Resonant atoms and molecules on the simple cubic lattice at filling 1

Each site of the infinite simple cubic lattice holds any number of atoms a and molecules b, with n = n_a + 2n_b. A site has 6 neighbours.
H = −Σ_⟨ij⟩ K_ij + Σ u_i, with K_ij = a_i†a_j + ½b_i†b_j + h.c. and u = 5n(n − 1) − (5/4)(b†a² + h.c.).
Bound e, the lowest energy per site at mean density ⟨n⟩ = 1.

Bounds and percentage ranges are rounded outwards (lower ends down, upper ends up). Gaps and other percentages come from the printed numbers.

Anderson's bound writes H as a sum of overlapping cluster Hamiltonians h, each at least its lowest level. Single bonds need no chemical potential here. Each h conserves N = Σ n, so small N can be diagonalized (levels at or near the minimum are rounded down, to certified floors). For the tail of large N, h is bounded by a sum of one-site floors, since ±K_ij ≤ n_i + n_j, and b†a² + h.c. ≤ 4n_b + ¼n_a(n_a − 1) gives u ≥ −(115/16)n + (75/16)n².
A bond has h = −K₁₂ + (1/6)(u₁ + u₂). On |b, 0⟩, |a, a⟩, |a², 0⟩ (symmetrized) it is [7/6, 0, −(5/24)√2; 0, 0, −2; −(5/24)√2, −2, 5/3]. For N = 0…4 the lowest levels are 0, −1, −1.3441, −0.897, 0.323. For whole n the floor is 0.78125n² − (211/96)n ≥ 2n − 5.5625 on each end, so h ≥ 2N − 11.125, which is at least −1.125 from N = 5 on. So e ≥ 3 × (−1.3441) ≥ −4.033.

For the star of bonds around a site, let h be 0.56u − 0.67n at the centre, plus the mean of 0.44u + 0.2n − 3K over its 6 neighbours. For N = 0…10 the lowest levels are 0, −1.593, −2.315, −2.826, −3.19, −3.43, −3.551, −3.5532, −3.433, −3.189, −2.825, and none is below −2.344 from there to N = 20. For whole n the floor is 2.625n² − 7.695n ≥ n − 6.89 on the centre and 0.34375n² − 0.99375n ≥ n − 2.8875 on each of 6 tips, so h ≥ N − 24.215, which is at least −3.215 from N = 21 on. The stars add up to H with u replaced by u − 0.47n, so e ≥ 0.47 − 3.5532 ≥ −3.084.

Trial states bound e from above. The best Gutzwiller product of one-site states that was found has probabilities P(0), P(1), … ≈ 0.221, 0.576, 0.187, 0.016, <0.001, … with |⟨a⟩| = 0.92 and |⟨b⟩| = 0.05. From its unrounded amplitudes, on-site energy 2.274 and hopping −5.037 give e ≤ −2.763. Products of clusters of 2 sites, holding 1/6 of the bonds, give −2.775. Those of 3 sites, holding 2/9 of the bonds, give −2.780.

In the table, a cluster's bonds first have equal weights within a class, each with its share of its ends. Then each u, n and bond gets its own weight. The chemical potential is optimized for every entry. Sectors up to the listed N are certified one by one, on symmetric states, which hold the lowest level by Perron–Frobenius. Gaps from the reweighted bounds to −2.780 are relative to T = 5.04, the size of the hopping energy in the cluster product.
clusters | sites | N ≤ | states in the largest sector | e ≥ (equal) | e ≥ (reweighted) | gap | seconds
bonds | 2 | 18 | 195 | −4.033 | −4.033 | 25% | 0.2
pairs of adjacent bonds | 3 | 8 | 158 | −3.589 | −3.563 | 16% | 0.2
4-rings | 4 | 10 | 432 | −3.386 | −3.386 | 12% | 0.2
stars | 7 | 21 | 117503 | −3.091 | −3.084 | 6.0% | 47

Once averaged over the lattice's symmetries, a state has the same ⟨n⟩, ⟨u⟩ and ⟨K⟩ throughout each class, and reweighting exploits that. The optimum of the equally weighted stars has these uncertified averages:
part | averages | its best share of the class's u or K
α: 1 site of degree 6 | ⟨n⟩ = 1.00, ⟨u⟩ = 2.19 | 0.56
β: 6 sites of degree 1 | ⟨n⟩ = 1.00, ⟨u⟩ = 1.96 | 0.44
6 bonds α–β | ⟨K⟩ = 1.72 | 1.00
After reweighting, ⟨u⟩ = 2.08 on sites and ⟨K⟩ = 1.72 on bonds. Leaving the weights of n or of u unoptimized gives −3.085 or −3.091. With all weights free, also making equivalent sites agree on every P(n) up to n = 4 gives −3.083. At the reweighted optimum (−3.084) the 7-site cluster has N = 7, and P(n) ≈ 0.206, 0.600, 0.182, 0.012, <0.001, … on a site of degree 6, against 0.219, 0.578, 0.187, 0.015, 0.001, <0.001, … in the cluster product. Thus −3.083 ≤ e ≤ −2.780, and the Gutzwiller bound is too high by 0.33% to 6.4% of T.

With the hopping scaled by s, using reweighted 4-rings:
s | e ≥ | Gutzwiller e ≤
1/4 | −0.244 | 0.000
1/2 | −1.004 | −0.515
3/4 | −2.116 | −1.554
5/4 | −4.730 | −4.056
3/2 | −6.116 | −5.399
2 | −8.957 | −8.172
As e is concave in s, the true hopping energy at s = 1 is at least (−8.957 + 2.78)/1 = −6.177 and at most (−2.78 + 1.004)/0.5 = −3.552.